Casimir bounds for spins 1 on a polyhedron of 4 triangles and 5 quadrilaterals

All 9 sites have spin s = 1. H = Σ J Sᵢ·Sⱼ over 16 bonds:
J = 4 on 1–2, 1–5, 1–8, 3–7, 3–8, 4–6, 5–6, 6–7, 7–9, 8–9
J = 3 on 2–3, 2–5, 3–4, 4–5, 5–9, 7–8
Bound E₀, the lowest of its 19,683 energies, by splitting H into solvable pieces.

Bounds are rounded outwards (lower ones down, upper ones up). Gaps, the slack and its shares come from the printed numbers.

If H is a sum of pieces, E₀ is at least the sum of their lowest eigenvalues. S(A) sums the spins on the sites A, so S(A)² = Σ s(s+1) + 2Σ Sᵢ·Sⱼ. Two such spins of sizes a and b, coupled to c (written a ⊗ b → c), have S(A)·S(B) = [c(c+1) − a(a+1) − b(b+1)]/2. Images are under (1 6)(2 4)(7 8).

Minimizing each bond, E₀ ≥ −10×4×1×(1 + 1) − 6×3×1×(1 + 1) = −116. That would need S₅·S(1,2,4,6,9) = −5×2 = −10, below its minimum −6.

A star is a site with some of its neighbours. A linear program shares the couplings among stars:
  0.5 S₅·S(1,2,4,6,9) ≥ −0.5×1×(5 + 1) = −3
  1.5 S₃·S(2,4,7,8) ≥ −1.5×1×(4 + 1) = −7.5
  S₅·S(1,2,4,6) ≥ −1×(4 + 1) = −5
  1.5 S₇·S(3,6,8,9) ≥ −1.5×1×(4 + 1) = −7.5; likewise S₈·S(1,3,7,9)
  2.5 S₁·S(2,5,8) ≥ −2.5×1×(3 + 1) = −10; likewise S₆·S(4,5,7)
  1.5 S₂·S(1,3,5) ≥ −1.5×1×(3 + 1) = −6; likewise S₄·S(3,5,6)
  2.5 S₉·S(5,7,8) ≥ −2.5×1×(3 + 1) = −10
  S₃·S(7,8) ≥ −1×(2 + 1) = −3
Pairs in several pieces get their full J: 2.5 + 1.5 = 4 on 1–2, 1–8, 7–9; 2.5 + 1 + 0.5 = 4 on 1–5; 2×1.5 = 3 on 2–3, 7–8; 1.5 + 1 + 0.5 = 3 on 2–5; 2×1.5 + 1 = 4 on 3–7; 2.5 + 0.5 = 3 on 5–9 (and pairs equivalent by symmetry). So E₀ ≥ −3 − 7.5 − 5 − 2×7.5 − 2×10 − 2×6 − 10 − 3 = −75.5. No weights do better: ⟨Sᵢ·Sⱼ⟩ = −1.75 on 1–2, 4–6; −1.25 on 1–5, 2–5, 4–5, 5–6; −1 on 1–8, 2–3, 3–4, 5–9, 6–7, 7–8; −1.5 on 3–7, 3–8, 7–9, 8–9 obeys all such inequalities at this energy. But it makes S(1,2,5)² = 6 + 2×(−1.75 − 2×1.25) = −2.5, below its minimum 0.

Adding triangles:
  3 S₃·S(2,4,7,8) ≥ −3×1×(4 + 1) = −15
  S₅·S(1,6,9) ≥ −1×(3 + 1) = −4
  S₇·S(6,8,9) ≥ −1×(3 + 1) = −4; likewise S₈·S(1,7,9)
  S₁·S(2,8) ≥ −1×(2 + 1) = −3; likewise S₆·S(4,7)
  1.5 S(1,2,5)² ≥ 0; likewise S(4,5,6)²
  0.5 S(3,7,8)² ≥ 0
  2 S₇·S(6,9) ≥ −2×1×(2 + 1) = −6; likewise S₈·S(1,9)
  S₉·S(5,7) ≥ −1×(2 + 1) = −3; likewise S₉·S(5,8)
Pairs in several pieces get their full J: 3 + 1 = 4 on 1–2, 1–5, 3–7; 2 + 2×1 = 4 on 1–8, 7–9; 3×1 = 3 on 5–9, 7–8 (and pairs equivalent by symmetry). Subtract the squares' s(s+1) terms, 10.5×2 = 21. So E₀ ≥ −15 − 4 − 2×4 − 2×3 − 2×6 − 2×3 − 21 = −72. Bicliques such as S(1,3)·S(2,8) gain nothing.

S(A)², S(B)² and S(A)·S(B) commute, so mixed pieces are solvable too, bonded or not:
  3 S₃·S(2,4,7,8) + (3/8) S(2,4,7,8)² is least at 1 ⊗ 4 → 3: 3×(−5) + (3/8)×20 = −15/2
  (5/8) S₇·S(3,6,8,9) + (1/8) S(3,6,8,9)² is least at 1 ⊗ 2 → 1: (5/8)×(−3) + (1/8)×6 = −9/8 [2 images]
  −(1/2) S(7,8)·S(2,4,5) + (1/4) S(2,4,5)² is least at 2 ⊗ 2 → 4: −(1/2)×4 + (1/4)×6 = −1/2
  (13/4) S₁·S(2,5,8) + (13/24) S(2,5,8)² is least at 1 ⊗ 3 → 2: (13/4)×(−4) + (13/24)×12 = −13/2 [2 images]
  −(1/4) S₇·S(1,2,5) + (3/8) S(1,2,5)² is least at 1 ⊗ 0 → 1: −(1/4)×0 + (3/8)×0 = 0 [2 images]
  (1/8) S₇·S(3,6,9) − (1/8) S(3,6,9)² is least at 1 ⊗ 3 → 2: (1/8)×(−4) − (1/8)×12 = −2 [2 images]
  3 S₉·S(5,7,8) + (1/2) S(5,7,8)² is least at 1 ⊗ 3 → 2: 3×(−4) + (1/2)×12 = −6
  −(4/3) S₇·S(4,5) + (1/3) S(4,5)² is least at 1 ⊗ 2 → 3: −(4/3)×2 + (1/3)×6 = −2/3 [2 images]
  −(5/4) S₂·S₄ ≥ −(5/4)×1×1 = −5/4
Pairs in several pieces get their full J: 13/4 + 3/4 = 4 on 1–2, 1–5; 1/4 − 1/4 = 0 on 1–3, 1–7, 1–9; 13/4 + 5/8 + 1/8 = 4 on 1–8; 3/4 + 1/2 − 5/4 = 0 on 2–4; 13/12 + 3/4 + 2/3 + 1/2 = 3 on 2–5; 3/4 − 1/4 − 1/2 = 0 on 2–7; 13/12 + 3/4 − 1/2 − 4/3 = 0 on 2–8; 3 + 5/8 + 1/4 + 1/8 = 4 on 3–7, 7–9; 2×1/4 − 2×1/4 = 0 on 3–9; 13/12 + 1 − 1/4 − 1/2 − 4/3 = 0 on 5–7; 1 + 3/4 + 2×5/8 = 3 on 7–8 (and pairs equivalent by symmetry). Subtract the squares' s(s+1) terms, (65/6)×2 = 65/3. So E₀ ≥ −15/2 − 2×9/8 − 1/2 − 2×13/2 − 2×2 − 6 − 2×2/3 − 5/4 − 65/3 = −115/2.

Any state's mean energy bounds E₀ from above. A collinear state with 2, 4, 5, 7, 8 down frustrates 2–5, 4–5, 7–8 and gives −10×4 − 3×3 + 3×3 = −40. In a coupled state Sᵢ acts as gᵢS(A) (projection theorem), with g = 1 at first. Joining A to B adds the energy K times the product S(A)·S(B), where K = Σ J gᵢgⱼ over the bonds between them:
  Align S(2,5,8) to 3: g = 1/3, inner bonds 3×1 = 3.
  Align S(3,6) to 2: g = 1/2.
  S₁ with S(2,5,8), 1 ⊗ 3 → 2: product (6 − 2 − 12)/2 = −4, K = 3×4×(1/3) = 4, energy −16; g scales by (2 − 4)/6 = −1/3 and 4/3.
  S(1,2,5,8) with S₇, 2 ⊗ 1 → 3: product (12 − 6 − 2)/2 = 2, K = 3×(4/9) = 4/3, energy 8/3; g scales by (6 + 2)/12 = 2/3 and 1/3.
  S(1,2,5,7,8) with S₉, 3 ⊗ 1 → 2: product (6 − 12 − 2)/2 = −4, K = 3×(8/27) + 4×(1/3) + 4×(8/27) = 92/27, energy −368/27; g scales by (12 − 4)/6 = 4/3 and −1/3.
  S(1,2,5,7,8,9) with S₄, 2 ⊗ 1 → 3: product (12 − 6 − 2)/2 = 2, K = 3×(32/81) = 32/27, energy 64/27; g scales by (6 + 2)/12 = 2/3 and 1/3.
  S(1,2,4,5,7,8,9) with S(3,6), 3 ⊗ 2 → 1: product (2 − 12 − 6)/2 = −8, K = 3×(64/243)×(1/2) + 3×(1/3)×(1/2) + 4×(1/3)×(1/2) + 2×4×(64/243)×(1/2) + 2×4×(8/27)×(1/2) = 1847/486, energy −7388/243.
So E₀ ≤ 3 − 16 + 8/3 − 368/27 + 64/27 − 7388/243 < −51.995, with S = 1.

method | certified E₀ | relative gap to −54.269
16 bonds | ≥ −116.000 | 114%
+ 79 stars | ≥ −75.500 | 39%
+ 4 triangles | ≥ −72.000 | 33%
+ 6 bicliques | ≥ −72.000 | 33%
14 pieces as above | ≥ −57.500 | 6.0%
best mixed pieces found (0.3 s) | ≥ −56.931 | 4.9%
SDP, ⟨O†O⟩ ≥ 0 for O linear in the spins (21 moments, <0.1 s) | ≥ −80.255 | 48%
SDP, O quadratic (372 moments, 0.1 s) | ≥ −55.526 | 2.3%
collinear | ≤ −40.000 | 26%
coupled | ≤ −51.995 | 4.2%
diagonalization (blocks ≤ 750, 0.3 s) | −54.270 to −54.269 | 0

Uncertified ⟨Sᵢ·Sⱼ⟩, averaged over images, in the ground state (coupled state in brackets): −1.249 (−1.333) on 1–2, −1.236 (−1.193) on 1–5, −1.305 (−1.259) on 1–8, −1.188 (−1.193) on 2–3, 0.678 (0.895) on 2–5, −1.186 (−1.119) on 3–7, −1.335 (−1.185) on 5–9, 0.873 (0.889) on 7–8, −1.251 (−1.259) on 7–9. The last split's slack, −54.269 + 57.5 = 3.231, divides among its pieces by how far their means in that state (from unrounded correlations) exceed their minima:
piece | mean | minimum | share with images
−0.25 S₇·S(1,2,5) + 0.375 S(1,2,5)² | 0.67 | 0 | 41%
−0.5 S(7,8)·S(2,4,5) + 0.25 S(2,4,5)² | 0.05 | −0.5 | 17%
0.625 S₇·S(3,6,8,9) + 0.125 S(3,6,8,9)² | −0.95 | −1.125 | 11%
0.125 S₇·S(3,6,9) − 0.125 S(3,6,9)² | −1.86 | −2 | 9%
−1.25 S₂·S₄ | −1.07 | −1.25 | 6%
3.25 S₁·S(2,5,8) + (13/24) S(2,5,8)² | −6.412 | −6.5 | 5%
−(4/3) S₇·S(4,5) + (1/3) S(4,5)² | −0.582 | −2/3 | 5%
3 S₉·S(5,7,8) + 0.5 S(5,7,8)² | −5.89 | −6 | 3%
3 S₃·S(2,4,7,8) + 0.375 S(2,4,7,8)² | −7.435 | −7.5 | 2%
Rounding makes the shares total 99%.

Diagonalization finds S = 1 for the ground state. It puts other total spins, led by 0, above −53.758, so at least 0.511 higher.